Is there a gap in a qutrit chain with the moves 01 ↔ 10 and 12 ↔ 21?

Each site of an infinite chain has the states |0⟩, |1⟩, |2⟩, and H = Σhᵢ, where hᵢ acts on 2 consecutive sites as P₁ + P₂ + P₃, with orthogonal projectors on
P₁: 3|01⟩ − |10⟩
P₂: 3|12⟩ − 2|21⟩
P₃: the span of |11⟩, |22⟩
Bound Δ, the infimum of the positive spectrum over all finite defects and domain walls between zero-energy states.

All bounds are rounded outwards (lower ones down, upper ones up). The percentage width comes from the printed bounds, as does the percentage after “at least”, which is rounded down.

The moves conserve the counts N(1) and N(2). Up to period 3, the repeating patterns on which no term acts are 0, 02 and 002.

Upper bounds. H maps a finite defect in such patterns only to other shapes and positions of it, and any positive level among these is at least Δ (z is the Bloch phase per step, tried at ±1). A search of hundreds of defects for low levels gave these examples:
- …000 1 000… only hops, in steps of 1. On it 10H = 10 − 3z − 3z⁻¹. At z = 1 this is 2/5.
- …0202 1 0202… and …2020 1 2020… form a closed class, which travels in steps of 2. On it 130H = [[53,−60−39z⁻¹], [−60−39z,207]]. At z = 1 the lowest level is (130 − 11√130)/130 ≤ 0.0352362.

On 3 sites, h₁+h₂ splits the strings on which it acts into connected classes:
001 010 100: [[9,−3,0], [−3,10,−3], [0,−3,1]]/10, eigenvalues 0, 7/10, 13/10
011 101 110: [[19,−3,0], [−3,10,−3], [0,−3,11]]/10, eigenvalues 7/10, 13/10, 2
012 021 102: [[207,−60,−39], [−60,40,0], [−39,0,13]]/130, characteristic polynomial x(130x² − 260x + 49), eigenvalues 0, 0.211, 1.79
022 (and 1 more with this spectrum): 1
111 (and 1 more with this spectrum): 2
112 121 211 (and 1 more with this spectrum): [[22,−6,0], [−6,13,−6], [0,−6,17]]/13, eigenvalues 7/13, 19/13, 2
120 201 210: [[90,0,−60], [0,117,−39], [−60,−39,53]]/130, characteristic polynomial x(65x² − 130x + 63), eigenvalues 0, (65 − √130)/65, (65 + √130)/65

A short certificate, checked exactly, is M = 0.373{h₁,h₂} + 0.627{h₂,h₃} + {h₁,h₃} + ΣᵢΣ_P aᵢ(P) Pᵢ ≥ 0, where h = ΣP:
projector | a₁, a₂, a₃ | 1 − Σa
P₁ | 0.3, 0.56, 0.106 | 0.034
P₂ | 0.066, 0.405, 0.495 | 0.034
P₃ | 0.25, 0.5, 0.216 | 0.034
The anticommutators have total weight 1 at each distance up to 2, as in H², and farther terms commute and have products ≥ 0. So the translates of M add up to at most H² − 0.034H, and Δ ≥ 0.034.

Lower bounds. Let εₘ be the least nonzero level of m consecutive terms with open ends. Terms more than 1 apart commute, so their products are ≥ 0, and ‖h‖ ≤ 1. Squaring the block and adding its translates, as Knabe did, then gives Δ ≥ (mεₘ − 1)/(m − 1), which no length below makes positive. More flexibly, a semidefinite program makes Σᵢⱼhᵢhⱼ/(m − |i − j|) − γΣhᵢ/m + Y⊗1 − 1⊗Y ≥ 0 on the block, where Y acts on the excited states of m − 1 terms, within each class of strings that they connect. Over all translates Y cancels and only distant products are missing, so H² ≥ γH and Δ ≥ γ.
m | largest matrix | εₘ ≥ | in the class of | unknowns in Y | γ | seconds
2 | 3 | 0.2106 | 012 | 4 | fails (≈ −0.023) | 0.02
3 | 6 | 0.1555 | 0012 | 31 | 0.0352361 | 0.1
4 | 10 | 0.1180 | 01202 | – | not run | 0.04
5 | 20 | 0.0916 | 001202 | – | not run | 0.1
6 | 35 | 0.0820 | 0120202 | – | not run | 0.2
7 | 70 | 0.0685 | 00120202 | – | not run | 0.6

What mattered at m = 3. Each version of that inequality is limited by a worst block state (uncertified), whose products at distance 0, 1, … add up to about the best γ, in units of its energy. With Y = 0 it has 6, 50, 44% of its energy on successive terms, whereas Y forces equal shares.
version | % of its energy in the leading parts of h | products by distance | γ
Y = 0 | P₁: 56, P₂: 44 | 1.000, −1.267, ≈0 | none
no products beyond distance 1 | P₁: 50, P₂: 50 | 1.0000, −0.9648 | 0.0352361
full | P₁: 50, P₂: 50 | 1.0000, −0.9648, ≈0 | 0.0352361

So 0.0352361 ≤ Δ ≤ 0.0352362, a width of under 0.001% of the upper bound. The level ε₇ exceeds Δ by at least 94%.